The order of the low levels of Li₂He₂⁸⁺ (line with spacings R, 3R/2 and R, R = 1 bohr)

Two electrons move in the continuum around fixed nuclei: He(1), Li(1), Li(2) and He(2) lie on a line in that order, with spacings R, 3R/2 and R, where R = 1. In atomic units Ĥ = h₁ + h₂ + 1/r₁₂, with h = −∇²/2 − 2/r_He(1) − 3/r_Li(1) − 3/r_Li(2) − 2/r_He(2). Energies omit the nuclear repulsion, 2·6/1 + 9/1.5 + 2·6/2.5 + 4/3.5 ≈ 23.943. The point group is D∞h, of whose rotations about the z axis only multiples of 45° are used to sort the states. Levels are numbered 1¹Σg⁺, 2¹Σg⁺, … in each sector. How much of their order can be proved?

Bounds are rounded outwards (lower ones down, upper ones up). Gaps come from the printed numbers.

The states of h below −2.62 are counted by the eigenvalues above 1 of its Birman–Schwinger kernel. Expanding that in 2024 Sturmians, with a bound on the rest, shows that eigenvalue number 24 is at most 0.979, so there are only 23: 5×σg + 4×σu + 3×πu + 2×πg + δg + δu. Gaussian orbitals |i⟩ approximate those, and 2×σg + 2×πu + 2×σu + πg more allow for correlation. Bounds on their residuals prove h ≥ Σ eᵢ|i⟩⟨i| − 2.62(1 − P), where P projects on all 33. These are the main ones used below, with their radius about the centre of charge, their mean inverse distance from each kind of centre (which shows where they sit) and their e:

orbital | √⟨r²⟩ | ⟨1/r_He(1)⟩ | ⟨1/r_Li(1)⟩ | e
1σg | 0.934 | 0.71 | 1.80 | −9.533
1σu | 1.03 | 0.77 | 1.85 | −9.102
2σg | 1.62 | 1.19 | 0.84 | −6.336
2σu | 1.77 | 1.27 | 0.90 | −5.912
1πu | 1.3 | 0.56 | 0.86 | −5.186
3σg | 1.5 | 0.57 | 1.00 | −4.624
1πg | 1.6 | 0.63 | 0.78 | −4.431

Without repulsion a configuration has its bare energy, the sum of its e. A state with an electron outside P is only known to lie above −9.533 − 2.62 = −12.153, a ceiling on every bound from these orbitals. Bazley's projection restores part of the repulsion: by Cauchy–Schwarz, 1/r₁₂ is at least the operator that is (Q r₁₂ Q)⁻¹ on a set Q of configurations and 0 elsewhere, so that replacement lowers every level. Here Q holds all 1089 products, and the true Ĥ in the same space gives upper bounds (31 s). Each gap is relative to the level's distance below the one-electron ion at −9.532.

level | leading configuration (uncertified) | its bare energy | lower | upper | gap
1¹Σg⁺ | (1σg)² 79% | −9.533 − 9.533 = −19.066 | −18.160 | −18.137 | 0.27%
1³Σu⁺ | 1σg 1σu over 99% | −9.533 − 9.102 = −18.635 | −18.013 | −18.003 | 0.12%
1¹Σu⁺ | 1σg 1σu 96% | −9.533 − 9.102 = −18.635 | −17.052 | −16.900 | 2.1%
2¹Σg⁺ | (1σu)² 77% | −9.102 − 9.102 = −18.204 | −16.886 | −16.744 | 2.0%
1³Σg⁺ | 1σg 2σg 93% | −9.533 − 6.336 = −15.869 | −15.243 | −15.229 | 0.25%
3¹Σg⁺ | 1σg 2σg 87% | −9.533 − 6.336 = −15.869 | −15.138 | −15.102 | 0.65%
2¹Σu⁺ | 1σg 2σu 50% | −9.533 − 5.912 = −15.445 | −14.964 | −14.943 | 0.39%
2³Σu⁺ | 1σg 2σu 56% | −9.533 − 5.912 = −15.445 | −14.953 | −14.940 | 0.24%
3³Σu⁺ | 1σu 2σg 56% | −9.102 − 6.336 = −15.438 | −14.584 | −14.544 | 0.80%
3¹Σu⁺ | 1σu 2σg 50% | −9.102 − 6.336 = −15.438 | −14.350 | −14.219 | 2.8%
2³Σg⁺ | 1σu 2σu 92% | −9.102 − 5.912 = −15.014 | −14.321 | −14.285 | 0.76%
4¹Σg⁺ | 1σu 2σu 82% | −9.102 − 5.912 = −15.014 | −14.147 | −14.037 | 2.4%
1³Πu | 1σg 1πu 97% | −9.533 − 5.186 = −14.719 | −14.015 | −14.000 | 0.34%
1¹Πu | 1σg 1πu 94% | −9.533 − 5.186 = −14.719 | −13.939 | −13.909 | 0.69%
1¹Πg | 1σu 1πu 72% | −9.102 − 5.186 = −14.288 | −13.640 | −13.628 | 0.29%
1³Πg | 1σu 1πu 81% | −9.102 − 5.186 = −14.288 | −13.627 | −13.615 | 0.29%
3³Σg⁺ | 1σg 3σg 97% | −9.533 − 4.624 = −14.157 | −13.471 | −13.453 | 0.46%
5¹Σg⁺ | 1σg 3σg 88% | −9.533 − 4.624 = −14.157 | −13.365 | −13.295 | 1.9%
2³Πg | 1σg 1πg 80% | −9.533 − 4.431 = −13.964 | −13.242 | −13.216 | 0.71%
2¹Πg | 1σg 1πg 70% | −9.533 − 4.431 = −13.964 | −13.142 | −13.081 | 1.7%
4³Σu⁺ | 1σu 3σg 95% | −9.102 − 4.624 = −13.726 | −13.076 | −13.059 | 0.48%
4¹Σu⁺ | 1σu 3σg 82% | −9.102 − 4.624 = −13.726 | −12.977 | −12.924 | 1.6%

The same calculation puts every other level at −12.875 or above, so exactly 9·1 + 3·2 + 7·3 + 3·6 = 54 states lie lower, counting each level's spin and spatial degeneracy. The proved order is 1¹Σg⁺ < 1³Σu⁺ < 1¹Σu⁺ < 2¹Σg⁺ < 1³Σg⁺ < 3¹Σg⁺ < {2¹Σu⁺, 2³Σu⁺} < 3³Σu⁺ < {3¹Σu⁺, 2³Σg⁺} < 4¹Σg⁺ < 1³Πu < 1¹Πu < 1¹Πg < 1³Πg < 3³Σg⁺ < 5¹Σg⁺ < 2³Πg < 2¹Πg < 4³Σu⁺ < 4¹Σu⁺, with overlapping enclosures in braces.

Separate Temple–Lehmann bounds with correlated Gaussians narrow 1¹Σg⁺ to [−18.1390983, −18.1390289], 1³Σu⁺ to [−18.0040715, −18.0040577], 1¹Σu⁺ to [−16.9128189, −16.9127528], 2³Σu⁺ to [−14.94117, −14.94096] and 3³Σu⁺ to [−14.54901, −14.54865]. That sharpens the order to 1¹Σg⁺ < 1³Σu⁺ < 1¹Σu⁺ < 2¹Σg⁺ < 1³Σg⁺ < 3¹Σg⁺ < 2¹Σu⁺ < 2³Σu⁺ < 3³Σu⁺ < {3¹Σu⁺, 2³Σg⁺} < 4¹Σg⁺ < 1³Πu < 1¹Πu < 1¹Πg < 1³Πg < 3³Σg⁺ < 5¹Σg⁺ < 2³Πg < 2¹Πg < 4³Σu⁺ < 4¹Σu⁺.

Where one configuration makes up at least half of both a triplet and a singlet of the same symmetry, the best of these enclosures test Hund's rule. The means are those of the pure configuration in each spin:

configuration | levels | ⟨r₁₂⟩ | ⟨1/r₁₂⟩ | singlet − triplet | lower level
1σg 1σu | 1³Σu⁺, 1¹Σu⁺ | 1.72, 0.730 | 0.637, 1.87 | [1.0912388, 1.0913187] | triplet
1σg 2σg | 1³Σg⁺, 3¹Σg⁺ | 1.73, 1.64 | 0.710, 0.916 | [0.091, 0.141] | triplet
1σg 2σu | 2³Σu⁺, 2¹Σu⁺ | 1.84, 1.78 | 0.685, 0.865 | [−0.02304, −0.00183] | singlet
1σu 2σg | 3³Σu⁺, 3¹Σu⁺ | 1.81, 1.60 | 0.733, 0.911 | [0.19865, 0.33001] | triplet
1σu 2σu | 2³Σg⁺, 4¹Σg⁺ | 1.88, 1.78 | 0.679, 0.922 | [0.138, 0.284] | triplet
1σg 1πu | 1³Πu, 1¹Πu | 1.55, 1.43 | 0.761, 0.905 | [0.061, 0.106] | triplet
1σu 1πu | 1³Πg, 1¹Πg | 1.55, 1.53 | 0.764, 0.850 | [−0.025, −0.001] | singlet
1σg 3σg | 3³Σg⁺, 5¹Σg⁺ | 1.64, 1.61 | 0.728, 0.904 | [0.088, 0.176] | triplet
1σg 1πg | 2³Πg, 2¹Πg | 1.73, 1.71 | 0.703, 0.792 | [0.074, 0.161] | triplet
1σu 3σg | 4³Σu⁺, 4¹Σu⁺ | 1.70, 1.65 | 0.696, 0.904 | [0.082, 0.152] | triplet